Onsager's bound for 23 ions in a round harmonic trap

23 classical point ions move in three dimensions: 8 of kind A (charge q = 2, stiffness s = 1), 12 of kind B (charge q = 1, stiffness s = 3) and 3 of kind C (charge q = 3, stiffness s = 8). A pair at distance r has the energy qq′/r, and the trap gives each particle qsρ²/2, where ρ is its distance from the centre. Enclose the lowest energy E₀.

Bounds are rounded outwards (lower ones down, upper ones up). Percentage gaps come from the printed bounds.

Onsager's idea is to smear each charge over a ball of radius a. By Newton's theorem that can only lower the repulsions, and it adds the self-energy 3q²/(5a). The result is a charged fluid, whose energy is convex in its density, so it can't lie below the fluid's equilibrium.

The fluid. A layer that encloses the charge y balances at ρ³ = y/s, and adds (3/2)(sy²)^(1/3) per unit charge, whose integral is 0.9(sy⁵)^(1/3). Stiffer kinds lie inside, with empty gaps between them.
kind | y | ρ | energy
C | 0 to 9 | 0 to 1.04 | 70.1
B | 9 to 21 | 1.442 to 1.913 | 156.9
A | 21 to 37 | 2.759 to 3.332 | 225.9
The total is 452.9.

Smearing also raises a particle's trap energy by (3/10)qsa². The two costs are least at a³ = q/s, when the ball has the fluid's density, and then total 0.9q²/a. The table uses the unrounded a.
kind | a | cost each | cost in all
A | 1.2599 | 2.85732 | 22.9
B | 0.6934 | 1.29802 | 15.6
C | 0.7211 | 11.23245 | 33.7
Subtracting 72.2 gives E₀ ≥ 380.7.

The best of 300 numerical descents gives 380.7 ≤ E₀ ≤ 391.9. Its particles lie at these ρ:
kind | fluid | crystal | 2a | median distance to the nearest particle of any kind
A | 2.76–3.33 | 8 at 2.90–2.95 | 2.52 | 2.02
B | 1.44–1.91 | 12 at 1.57–1.66 | 1.39 | 1.40
C | 0.00–1.04 | 3 at 0.62–0.63 | 1.44 | 1.08

Overlapping balls account for 2.2% of the gap (uncertified, from unrounded values): 2 AB pairs within 1.95, the closest at 1.87 (under 0.1%); 8 BC pairs within 1.41, the closest at 1.32 (under 0.1%) and 3 CC pairs within 1.44, the closest at 1.08 (2.2%). The rest is the smeared crystal's energy above the fluid's. Relative to the correlation energy, 61.00, by which the crystal undercuts the 452.9 of the fluid, the gap is 18%. Other shapes, each at its best size, do no better:
smearing | lower bound | gap
hollow spheres | 377.1 | 24%
Gaussian clouds | 378.3 | 22%
balls of one radius, 0.83 | 375.9 | 26%

By the virial theorem the trap holds a third of E₀, so in any ground state its energy is between 126.9 and 130.7.